A one-dimensional cluster A₂BC with contact forces

The real line holds two bosons A of mass 5, one particle B of mass 1 and a fixed centre C. H = Σpᵢ²/2mᵢ + Σgᵢⱼδ(xᵢ − xⱼ) over six pairs (ħ = 1), where g(AA) = −2, g(AB) = −1, g(AC) = −1 and g(BC) = −1. Is A₂BC stable, and where is the bottom E of its spectrum?

Decimal bounds, including those on the margin of stability, are rounded outwards (lower ones down, upper ones up). Percentages come from the printed bounds.

A pair of reduced mass μ has the cusp exp(−κ|x|), with κ = −μg: κ(AA) = 2 × 5/2 = 5, κ(AB) = 1 × 5/6 = 5/6, κ(AC) = 1 × 5 = 5 and κ(BC) = 1 × 1 = 1. So A₂ is bound at −½ × 5 × 2 = −5, AB is bound at −½ × 5/6 × 1 = −5/12, AC is bound at −½ × 5 × 1 = −5/2 and BC is bound at −½ × 1 × 1 = −1/2.

Share each particle's kinetic energy equally among its attractive pairs (three for A, three for B), which then have reduced masses μ(AA) = 15/2, μ(AB) = 5/2, μ(AC) = 15 and μ(BC) = 3. That gives E ≥ −Σμg²/2 = −34.

Barta: E is at least the least Hψ/ψ of any positive ψ. The product ψ of the six cusps cancels every δ, and decays in each gap at the rate a = Σκ of the pairs spanning it. With vᵢ = −∂ᵢ ln ψ/mᵢ, the six orderings up to reflection have
ordering | a | v | Hψ/ψ = −Σ½mv² | probability
AABC | 65/6, 35/3, 11 | −13/6, −1/6, 2/3, 0 | −845/72 − 5/72 − 2/9 = −433/36 | 0.0659
AACB | 65/6, 35/3, 8/3 | −13/6, −1/6, 0, 8/3 | −845/72 − 5/72 − 32/9 = −553/36 | 0.2717
ABAC | 65/6, 71/6, 11 | −13/6, −1, 1/6, 0 | −845/72 − 1/2 − 5/72 = −443/36 | 0.0649
ABCA | 65/6, 71/6, 65/6 | −13/6, −1, 0, 13/6 | −845/72 − 1/2 − 845/72 = −863/36 | 0.0659
ACAB | 65/6, 71/6, 8/3 | −13/6, 0, 11/6, 8/3 | −845/72 − 605/72 − 32/9 = −853/36 | 0.2678
BAAC | 8/3, 71/6, 11 | −8/3, −11/6, 1/6, 0 | −32/9 − 605/72 − 5/72 = −433/36 | 0.2638
The least value, in ABCA, proves E ≥ −863/36 ≥ −23.9723. The probabilities go as 1/Πa, and averaging with their unrounded values gives E ≤ −189075/11212 ≤ −16.8636.

The v need not be a gradient. Squaring ∂ᵢ + mᵢvᵢ proves E ≥ −max Σ½mv² whenever the separation speeds of two neighbours, before and after their exchange, add up to at least −2g: 4 for AA, 2 for AB, 2 for AC and 2 for BC. The centre C keeps v = 0. The optimum rounds to this, with v reversed and negated in mirror images.
ordering | v | Σ½mv²
AABC | −2.57, −0.57, 0.41, 0 | 17.40855
AACB | −2.39, −0.39, 0, 2.41 | 17.56455
ABAC | −2.55, −1.36, −0.34, 0 | 17.47005
ABCA | −2.02, −1, 0, 1.66 | 17.59
ACAB | −1.75, 0, 1.61, 2.59 | 17.49055
BAAC | −3.06, −2.25, −0.25, 0 | 17.4943
In ACAB, for instance, AC has 1.75 + 0.25 = 2 with CAAB, CA has 1.61 + 0.39 = 2 with AACB and AB has 0.98 + 1.02 = 2 with ACBA. Hence E ≥ −17.59.

For an upper bound, let the rate in a gap depend freely on the two groups that it separates: a = 10.6 for A–ABC, 2.6 for B–A₂C, 12.9 for C–A₂B, 13 for A₂–BC and 11.9 for AB–AC.
ordering | probability | v | Σ½mv² | contacts Σga
AABC | 0.0548 | −2.12, −0.48, 0.1, 0 | 11.82 | −21.2 − 13 − 12.9 = −47.1
AACB | 0.2718 | −2.12, −0.48, 0, 2.6 | 15.19 | −21.2 − 13 − 2.6 = −36.8
ABAC | 0.0598 | −2.12, −1.3, −0.2, 0 | 12.18 | −10.6 − 11.9 − 12.9 = −35.4
ABCA | 0.0728 | −2.12, −1.3, 0, 2.12 | 23.32 | −10.6 − 11.9 − 10.6 = −33.1
ACAB | 0.2969 | −2.12, 0, 1.86, 2.6 | 23.27 | −10.6 − 11.9 − 2.6 = −25.1
BAAC | 0.2439 | −2.6, −1.86, −0.2, 0 | 12.13 | −2.6 − 23.8 − 12.9 = −39.3
The unrounded entries give E ≤ −17.0792, and sums of 3, 8 and 24 such functions, with identical particles told apart and then symmetrized, give −17.1489, −17.2392 and −17.2881 (1.3 s).

Against E ≤ −17.2881, relative gaps are 97% for shared kinetic energy, 39% for Barta and 1.3% for the unrounded v, whose bound is −17.5159 (10 ms). Uncertified, the optimum's multipliers (and the trial state) give probability 0.352 (0.321) to ACAB, 0.270 (0.271) to AACB and 0.197 (0.222) to BAAC, the trial state's three likeliest orderings, while ⟨δ⟩ is 6.60 (6.48) for AA, 2.19 (2.16) for AB, 7.58 (7.50) for AC and 2.31 (2.30) for BC.

The same bound on the fragments gives thresholds of at least −13.8889 for B + A₂C, at least −6.5630 for C + A₂B, −11/2 for A₂ + BC, at least −4.1915 for A + ABC and −35/12 for AB + AC. So A₂BC is stable, by at least 3.3992, or about 20% of |E|.